The scattering length of the potential e^(−r²) − e^(−4r²) in the s wave, bounded by its Born series

In the continuum in three dimensions, H = −∇² + g v(r) (ħ = 1, mass ½), with v(r) = e^(−r²) − e^(−4r²). At zero energy and ℓ = 0 the radial function R approaches 1 − a/r. How tightly do N Born terms confine a at g = −3 and g = 80, and what changes with ℓ = 1?

Bounds are rounded outwards (lower ones down, upper ones up), as is the limit on the eigenvalues x, but coefficients in formulas go to the nearest. Percentages, except shares of μ, come from the printed numbers.

In the Born series a = m₀g − m₁g² + m₂g³ − …, each order inserts v and the zero-energy Green function 1/max(r, s) once more. Piecewise Taylor polynomials enclose these nested integrals in 0.3 s:

m₀ = ∫ r² v dr = 7√π/32 ≈ 0.3877243
m₁ ≈ 0.1120184, m₂ ≈ 0.03349464, m₃ ≈ 0.01004710, m₄ ≈ 0.003014784, m₅ ≈ 0.0009046671, m₆ ≈ 0.0002714709

These are moments of a positive measure μ on the eigenvalues x of the Birman–Schwinger kernel K = √v (−∇²)⁻¹ √v, and a = ∫ g dμ/(1 + gx). Here Tr K = 3/8 = 0.375 and Tr K² ≈ 0.091509, which exceeds each x², so 0 < x < 1/3.3. For g > −3.3, Jensen's inequality for dμ shows that 0.387724g/(1 + 0.288913g) is below a for repulsion and above it for attraction. For x dμ it gives a ≤ 0.387724g − 0.112018g²/(1 + 0.299010g). For (1 − 3.3x)dμ, whose mean is (m₁ − 3.3m₂)/(m₀ − 3.3m₁) ≈ 0.0822729, it gives a ≥ 0.0247954g/(1 + 0.0822729g) + 0.362929g/(1 + 10g/33). With m₀m₂ − m₁² ≈ 0.00043855, m₀m₃ − m₁m₂ ≈ 0.00014349 and m₁m₃ − m₂² ≈ 3.5697×10⁻⁶, the two-point Gauss rule sharpens the first formula to (0.387724g + 0.0148385g²)/(1 + 0.327183g + 0.00813964g²). Decimals are shown rounded, while these formulas, the Born sums and the bounds use unrounded ones. The tables use such rules for N moments, fixing nodes at the ends of the range as needed (Radau, Lobatto), and gaps are relative to a as found by direct integration.

At g = −3 the sector has no bound state, since 3 < 3.3:
N | Born sum | lower | upper | gap
1 | −1.163 | −12.8 | −1.1 | 104%
2 | −2.171 | −12.3 | −8.7 | 32%
3 | −3.076 | −12.08 | −10.95 | 10%
4 | −3.890 | −11.83 | −11.2274 | 5.4%
5 | −4.622 | −11.280 | −11.23252 | 0.42%
6 | −5.282 | −11.2342 | −11.2326782 | 0.014%
Direct integration (uncertified) gives −11.2326798, so the four-term sum misses by 65% and the Gauss rule by 0.047%.

At g = 80 the series diverges, its radius being below m₀/m₁ ≈ 3.461:
N | Born sum | lower | upper | gap
1 | 31.02 | 1.22 | 31.1 | 1820%
2 | −685.9 | 1.28 | 2.62 | 82%
3 | 16460 | 1.41 | 2.26 | 52%
4 | −395100 | 1.589 | 2.15 | 34%
5 | 9484000 | 1.593 | 1.670 | 4.7%
6 | −2.277×10⁸ | 1.6373 | 1.668 | 1.9%
7 | 5.465×10⁹ | 1.6375 | 1.64159 | 0.25%
Direct integration (uncertified) gives 1.64064, so the upper bound has 91% of the slack at N = 4.

With ℓ = 1, R approaches r − a/r²:
m₀ = ∫ r⁴ v dr/3 = 31√π/256 ≈ 0.2146331
m₁ ≈ 0.01150596, m₂ ≈ 0.0007703222, m₃ ≈ 0.00005391378
Now Tr K = 1/8 = 0.125 and Tr K² ≈ 0.0056097, so 0 < x < 1/13.3. For g > −13.3, 0.0846410g/(1 + 0.0204643g) + 0.129992g/(1 + 10g/133) ≤ a ≤ 0.214633g − 0.0115060g²/(1 + 0.0669498g). At g = −3 that is −0.77410 ≤ a ≤ −0.77347, around the integrated −0.7737967, a gap of 0.081% instead of 10%. The Gauss rule (0.214633g + 0.00613648g²)/(1 + 0.0821982g + 0.000817428g²) gives a ≤ −0.7737908. Numerically, the largest x is 1/14.07 instead of 1/3.332, and its share of μ 70% instead of 96%.